The spinless Salpeter equation for a particle of mass 0.5 in a rounded cone

In the continuum in three dimensions (ħ = c = 1), H = √(p² + 0.25) + V(r), with V = 100√(1 + r²). Bound the lowest level E for ℓ = 0, 1 and 2. Gaps are relative to the kinetic energy, without the rest mass.

Bounds are rounded outwards (lower ones down, upper ones up). Gaps and other percentages come from the printed numbers.

Two local substitutes for the root give lower bounds. One is Herbst's inequality, which in the sector ℓ is |p| ≥ C/r with C = 2Γ(ℓ/2 + 1)²/Γ(ℓ/2 + ½)². It's applied after √(p² + 0.25) ≥ s|p| + 0.5√(1 − s²) for any s in [0, 1]. The other uses that the square root is operator monotone: for any φ(r), 0.25 + p² ≥ M = 0.25 + φ′ + (2ℓ + 2)φ/r − φ², so H ≥ V + √M if M ≥ 0. From above, the root lies below each tangent (0.25 + p² + μ²)/(2μ), which gives a Schrödinger operator, and Ritz's method can take it exactly in momentum space. All bounds are proved in interval arithmetic. Brackets show the gap to the best bound on the other side.

For ℓ = 0, where the kinetic energy is about 5.19 (uncertified):
- With C = 2/π and s = 0.99, V + 0.99C/r ≥ 105.103, with its minimum at r ≈ 0.19, and the mass adds about 0.071, so E ≥ 105.17 (66%).
- φ = 1.3r/(0.04 + r²) gives M = 0.25 + 3.9/(0.04 + r²) − 4.29r²/(0.04 + r²)² and E ≥ 106.60 (38%), tightest at r ≈ 0.23.
- The best φ solves a Klein–Gordon problem: a validated node count shows 0.25 + p² ≥ max(107.53 − V, 0)², so E ≥ 107.53 (20%).
- The nonrelativistic tangent μ = 0.5 adds 0.5 to the level of p² + V, at most 120.390, so E ≤ 120.89 (257%).
- The tangent μ = 6 adds about 3.021 to the level of p²/12 + V, at most 106.049, so E ≤ 109.07 (30%).
- The radial function e^(−6.9r) has ⟨V⟩ ≈ 103.041 and ⟨p²⟩ = 47.61, so Jensen's inequality would put its kinetic term below 6.919. Its momentum density, ∝ p²/(p² + 47.61)⁴, gives about 5.887, so E ≤ 108.93 (27%).
- Polynomials of 4, 6 and 8 terms times e^(−10r) give E ≤ 108.5837, 108.5713 and 108.5707 (1.8 s).
So 107.53 ≤ E ≤ 108.5707, a gap of 20%. The last Ritz step gained under 0.1% of that.

For ℓ = 1, where the kinetic energy is about 7.62 (uncertified):
- With C = π/2 and s = 1, V + C/r ≥ 109.359, with its minimum at r ≈ 0.25, so E ≥ 109.35 (38%).
- φ = 8e^(−r) gives M = 0.25 + 32e^(−r)/r − 8e^(−r) − 64e^(−2r) and E ≥ 110.45 (24%), tightest at r ≈ 0.27.
- φ = 8e^(−r) − 328r e^(−20r) gives M = 0.25 + 32e^(−r)/r − 8e^(−r) − 64e^(−2r) − 1640e^(−20r) + 6560r e^(−20r) + 5248r e^(−21r) − 107584r²e^(−40r) and E ≥ 110.82 (19%), tightest at r ≈ 0.053 and 0.28.
- The best φ gives E ≥ 111.82 (6.0%).
- The nonrelativistic tangent μ = 0.5 adds 0.5 to the level of p² + V, at most 133.486, so E ≤ 133.99 (291%).
- The tangent μ = 8.4 adds about 4.215 to the level of p²/16.8 + V, at most 108.502, so E ≤ 112.72 (12%).
- The radial function r e^(−9.2r) has ⟨V⟩ ≈ 104.267 and ⟨p²⟩ = 84.64, so Jensen's inequality would put its kinetic term below 9.214. Its momentum density, ∝ p⁴/(p² + 84.64)⁶, gives about 8.348, so E ≤ 112.62 (10%).
- Polynomials of 4, 6 and 8 terms times r e^(−15r) give E ≤ 112.2824, 112.2797 and 112.2797 (2.1 s).
So 111.82 ≤ E ≤ 112.2797, a gap of 6.0%. The last Ritz step gained under 0.1% of that.

For ℓ = 2, where the kinetic energy is about 9.72 (uncertified):
- With C = 8/π and s = 1, V + C/r ≥ 112.89, with its minimum at r ≈ 0.30, so E ≥ 112.89 (27%).
- φ = 12e^(−r) gives M = 0.25 + 72e^(−r)/r − 12e^(−r) − 144e^(−2r) and E ≥ 113.87 (17%), tightest at r ≈ 0.31.
- φ = 13.4e^(−r) − 167r e^(−10r) gives M = 0.25 + 80.4e^(−r)/r − 13.4e^(−r) − 179.56e^(−2r) − 1169e^(−10r) + 1670r e^(−10r) + 4475.6r e^(−11r) − 27889r²e^(−20r) and E ≥ 114.40 (11%), tightest at r ≈ 0.28.
- The best φ gives E ≥ 115.25 (2.5%).
- The nonrelativistic tangent μ = 0.5 adds 0.5 to the level of p² + V, at most 146.223, so E ≤ 146.73 (324%).
- The tangent μ = 10.5 adds about 5.262 to the level of p²/21 + V, at most 110.623, so E ≤ 115.89 (6.6%).
- The radial function r² e^(−11r) has ⟨V⟩ ≈ 105.546 and ⟨p²⟩ = 121, so Jensen's inequality would put its kinetic term below 11.012. Its momentum density, ∝ p⁶/(p² + 121)⁸, gives about 10.258, so E ≤ 115.81 (5.8%).
- Polynomials of 4, 6 and 8 terms times r² e^(−20r) give E ≤ 115.4898, 115.4893 and 115.4888 (2.2 s).
So 115.25 ≤ E ≤ 115.4888, a gap of 2.5%. The last Ritz step gained 0.21% of that.

The step from ℓ = 0 to ℓ = 1 is therefore between 3.2 and 4.8.